A Lovász matrix for six Pauli strings on two qubits

Each site has a spin ½ with Pauli matrices X, Y, Z, and a string is a product of these. Enclose the lowest eigenvalue E₀ of
  (a) H = 2Z₂ − 2X₁X₂ − X₁Z₂ − Y₁Z₂ − 2X₁Y₂ − 2Y₁Y₂
  (b) H = −3Z₂ + 3X₁X₂ + X₁Z₂ + Y₁Z₂ + X₁Y₂ + 3Y₁Y₂

Bounds are rounded outwards (lower ones down, upper ones up). Percentages come from the rounded numbers as printed.

(a) These terms anticommute:
  Z₂ with X₁X₂, X₁Y₂, Y₁Y₂
  X₁X₂ with X₁Z₂, X₁Y₂
  X₁Z₂ with Y₁Z₂, X₁Y₂
  Y₁Z₂ with Y₁Y₂
  X₁Y₂ with Y₁Y₂
On any set of mutually anticommuting strings P, Σ⟨P⟩² ≤ 1, because the operator Σ⟨P⟩P has the mean Σ⟨P⟩² and squares to that same number. These inequalities can be added with weights. The weighted sets
  4 × {X₁X₂, X₁Z₂, X₁Y₂}
  3 × {Z₂, X₁X₂, X₁Y₂}
  4 × {Z₂, X₁Y₂, Y₁Y₂}
  3 × {Y₁Z₂, Y₁Y₂}
add up to 7⟨Z₂⟩² + 7⟨X₁X₂⟩² + 4⟨X₁Z₂⟩² + 3⟨Y₁Z₂⟩² + 11⟨X₁Y₂⟩² + 7⟨Y₁Y₂⟩² ≤ 14. By Cauchy–Schwarz, with each squared coupling divided by its coefficient in that sum,
  ⟨H⟩² ≤ 14·(4/7 + 4/7 + 1/4 + 1/3 + 4/11 + 4/7) = 2459/66,
so E₀ ≥ −6.1039.

The strings X₁X₂, Z₂, Y₁Y₂, Y₁Z₂, X₁Z₂ form an odd cycle in which only neighbours anticommute, so such sets need not be optimal. Write H = Σ hₖPₖ, in the order of H's terms. For a real symmetric N ⪰ 0, the operator Σ NₖₗPₖPₗ is a sum of squares, and the entries of anticommuting pairs drop out of it. With Nₖₗ = −4hₖhₗ for commuting pairs, take N =
  [10, 0, 8, 8, −6, −3]
  [0, 17, 6, −8, 6, −16]
  [8, 6, 9, 4, −3, −8]
  [8, −8, 4, 11, −8, 5]
  [−6, 6, −3, −8, 6, −4]
  [−3, −16, −8, 5, −4, 17]
It is positive semidefinite, since
  xᵀNx = (1/10)(10x₁ + 8x₃ + 8x₄ − 6x₅ − 3x₆)² + (1/60)(30x₂ + 9x₃ − 16x₄ + 12x₅ − 29x₆)² + (1/3)(x₄ − x₆)² + (1/8)(4x₂ + 3x₃ − 3x₆)² + (1/8)(x₃ − x₆)² + (1/2)x₆².
All cross terms cancel in 4H² + Σ NₖₗPₖPₗ = 4·18 + 70. So H² ≤ 71/2 and E₀ ≥ −√142/2 ≥ −5.9582.

For an upper bound, take the state (unnormalized, with Z = 1 on ↑):
  7|↑↓⟩ + (4 − 2i)|↓↑⟩ + (−2 − 2i)|↓↓⟩ on sites 1 and 2, with ⟨Z₂⟩ = −37/77, ⟨X₁X₂⟩ = ⟨Y₁Y₂⟩ = 8/11, ⟨X₁Y₂⟩ = ⟨X₁Z₂⟩ = ⟨Y₁Z₂⟩ = 4/11
This gives ⟨H⟩ = 2·(−37/77) − 2·(8/11) − 4/11 − 4/11 − 2·(4/11) − 2·(8/11) = −410/77 ≤ −5.3246.

Hence −5.9582 ≤ E₀ ≤ −5.3246, a gap of 12% of the trial energy's depth below the spectrum's mean (at 0). Numerically (uncertified) E₀ ≈ −5.3463, so the lower bound has 97% of the slack.

(b) The weighted sets
  2 × {X₁X₂, X₁Z₂, X₁Y₂}
  3 × {Z₂, X₁X₂, X₁Y₂}
  3 × {Z₂, X₁Y₂, Y₁Y₂}
  2 × {Y₁Z₂, Y₁Y₂}
add up to 6⟨Z₂⟩² + 5⟨X₁X₂⟩² + 2⟨X₁Z₂⟩² + 2⟨Y₁Z₂⟩² + 8⟨X₁Y₂⟩² + 5⟨Y₁Y₂⟩² ≤ 10. By Cauchy–Schwarz,
  ⟨H⟩² ≤ 10·(9/6 + 9/5 + 1/2 + 1/2 + 1/8 + 9/5) = 249/4,
so E₀ ≥ −√249/2 ≥ −7.8899.

With Nₖₗ = −3hₖhₗ for commuting pairs, take N =
  [13, −1, 9, 9, −3, −2]
  [−1, 27, 7, −9, 3, −27]
  [9, 7, 9, 4, −1, −9]
  [9, −9, 4, 9, −3, 7]
  [−3, 3, −1, −3, 2, −2]
  [−2, −27, −9, 7, −2, 28]
It is positive semidefinite, since
  xᵀNx = (1/2)(−3x₁ + 3x₂ − x₃ − 3x₄ + 2x₅ − 2x₆)² + (1/18)(9x₁ − 9x₂ + 5x₃ + 9x₄ + 8x₆)² + (1/4)(4x₁ + 8x₂ + 5x₃ − 9x₆)² + (1/2)(2x₂ + x₃ − 2x₆)² + (1/252)(x₃ + 7x₆)² + (5/14)x₃².
All cross terms cancel in 3H² + Σ NₖₗPₖPₗ = 3·30 + 88. So H² ≤ 178/3 and E₀ ≥ −7.7029.

For an upper bound, take the state:
  (2 − 2i)|↑↑⟩ + (4 + i)|↑↓⟩ − 7|↓↑⟩ on sites 1 and 2, with ⟨Z₂⟩ = 20/37, ⟨X₁X₂⟩ = ⟨Y₁Y₂⟩ = −28/37, ⟨X₁Y₂⟩ = −7/37, ⟨X₁Z₂⟩ = ⟨Y₁Z₂⟩ = −14/37
This gives ⟨H⟩ = −3·(20/37) + 3·(−28/37) − 14/37 − 14/37 − 7/37 + 3·(−28/37) = −263/37 ≤ −7.1081.

Hence −7.7029 ≤ E₀ ≤ −7.1081, a gap of 8.4% of the trial energy's depth below the spectrum's mean (at 0). Numerically E₀ ≈ −7.1530, so the lower bound has 92% of the slack.